Heat-bath dynamics of the 4-state Potts chain

Each site of an infinite chain has one of the colours a, b, c, d. A configuration's weight has a factor 1/4 for each pair of equal neighbours. At rate 1 each site is redrawn given all the others. Bound the generator's gap Δ in equilibrium.

All bounds are rounded outwards (lower ones down, upper ones up). The percentage width comes from the printed bounds, as does the percentage after “at least”, which is rounded down.

Minus the generator is H = Σhᵢ, with projectors hᵢ = 1 − (conditional average over site i). In each context, with a dot for that site, the odds of a:b:c:d are
1:16:16:16 in a·a
1:1:4:4 in a·b b·a
1:4:1:4 in a·c c·a
1:4:4:1 in a·d d·a
16:1:16:16 in b·b
4:1:1:4 in b·c c·b
4:1:4:1 in b·d d·b
16:16:1:16 in c·c
4:4:1:1 in c·d d·c
16:16:16:1 in d·d

Path coupling gives Δ ≥ κ if a one-site difference between two copies always heals faster, by κ, than it spreads. The difference heals at rate 1, and spreads at the total variation by which it shifts a neighbour's law. When the site beyond is a, b, c, d, that is:
difference | either side | worst total
a/b | 111/490, 111/490, 3/10, 3/10 | 3/5
a/c | 111/490, 3/10, 111/490, 3/10 | 3/5
a/d | 111/490, 3/10, 3/10, 111/490 | 3/5
b/c | 3/10, 111/490, 111/490, 3/10 | 3/5
b/d | 3/10, 111/490, 3/10, 111/490 | 3/5
c/d | 3/10, 3/10, 111/490, 111/490 | 3/5
So κ = 1 − 3/5 = 2/5.

H² is H plus anticommutators, and only nearby ones can be negative. They obey {hᵢ,hⱼ} ≥ −c(hᵢ + hⱼ), with c the largest canonical correlation below 1 between the two sites, given the rest. The leading cases, one for each nonzero value:
context | joint weights | c²
a··a | [[1,16,16,16], [16,16,64,64], [16,64,16,64], [16,64,64,16]] | (240100x − 1521)(100x − 9)² = 0, x = 9/100
So c ≤ 0.3: H² ≥ (1 − 2c)H gives Δ ≥ 2/5.

The transfer matrix on a, b, c, d is [[1,4,4,4], [4,1,4,4], [4,4,1,4], [4,4,4,1]]/4. From (4x + 3)³(4x − 13) = 0 its top eigenvalue is 13/4, with eigenvector (1, 1, 1, 1). So P(aa) = 1/52, P(ab) = 1/13, P(ac) = 1/13, P(ad) = 1/13, P(ba) = 1/13, P(bb) = 1/52, P(bc) = 1/13, P(bd) = 1/13, P(ca) = 1/13, P(cb) = 1/13, P(cc) = 1/52, P(cd) = 1/13, P(da) = 1/13, P(db) = 1/13, P(dc) = 1/13, P(dd) = 1/52.

Upper bounds. A test function Σₓe^(ikx)uₓ gives Δ ≤ f/S, its Dirichlet form over its variance, per site. Below, [w] is 1 where the string w occurs and 0 elsewhere. For u = [ab] at k = π, f sums probability × rate × |change|² over one direction of each move that contributes: a(b→a)a 4/169 × 1/49 × 1; a(b→a)b 1/169 × 1/10 × 4; a(b→a)c 4/169 × 1/10 × 1; a(b→a)d 4/169 × 1/10 × 1; a(c→a)b 4/169 × 1/10 × 1; a(c→b)a 4/169 × 16/49 × 1; a(c→b)b 4/169 × 1/10 × 1; a(c→b)c 1/169 × 2/5 × 1; a(c→b)d 4/169 × 2/5 × 1; a(d→a)b 4/169 × 1/10 × 1; a(d→b)a 4/169 × 16/49 × 1; a(d→b)b 4/169 × 1/10 × 1; a(d→b)c 4/169 × 2/5 × 1; a(d→b)d 1/169 × 2/5 × 1; b(b→a)b 1/676 × 16/49 × 1; b(c→a)b 4/169 × 16/49 × 1; b(d→a)b 4/169 × 16/49 × 1; c(b→a)b 1/169 × 2/5 × 1; c(c→a)b 1/169 × 2/5 × 1; c(d→a)b 4/169 × 2/5 × 1; d(b→a)b 1/169 × 2/5 × 1; d(c→a)b 4/169 × 2/5 × 1; d(d→a)b 1/169 × 2/5 × 1. S is the Fourier sum of the covariances at all distances. The best few distinct bounds from each length of string, with k the best multiple of π/2 or π/3 for each u:
u | mean | covariance at distance 0, 1, … | k | S | f | Δ ≤
[a] | 1/4 | 3/16, −9/208, 27/2704 | π | 3/10 | 0.1664 | 0.555
[aa] | 1/52 | 51/2704, 3/2704, −9/35152 | π/2 | 291/15041 | 111/3185 | 1.81
[ab] | 1/13 | 12/169, −1/169, 3/2197 | π | 73/845 | 0.101 | 1.17
Optimizing u on 2, 3, 4 sites (12, 48, 192 parameters, 0.1 s) gives Δ ≤ 4594/8281, 0.550, 0.550 at k = π.

Lower bounds. Let εₘ be the least nonzero level of m consecutive terms with the worst fixed boundary. Terms more than 1 apart commute, so their products are ≥ 0, and ‖h‖ ≤ 1. Squaring the block and adding its translates, as Knabe did, then gives Δ ≥ (mεₘ − 1)/(m − 1). Gosset and Mozgunov's weights j(m + 1 − j) on the terms give (25/21)(ε₄ − 1/5) at m = 4. A semidefinite program also finds a γ for which H² − γH splits into positive m-term pieces and positive distant products, so Δ ≥ γ.
m | largest matrix | εₘ ≥ | that boundary | Knabe | Gosset–Mozgunov | unknowns in the program | γ | seconds
2 | 16 | 7/10 | a…a | 2/5 | 2/5 | 96 | 0.473 | 0.06
3 | 64 | 0.6414 | a…a | 0.4621 | 0.474 | 1920 | 0.538 | 2
4 | 256 | 0.6108 | a…a | 0.481 | 0.489 | – | not run | 0.4

So 0.538 ≤ Δ ≤ 0.550, a width of 2.2% of the upper bound. The level ε₄ exceeds Δ by at least 11%.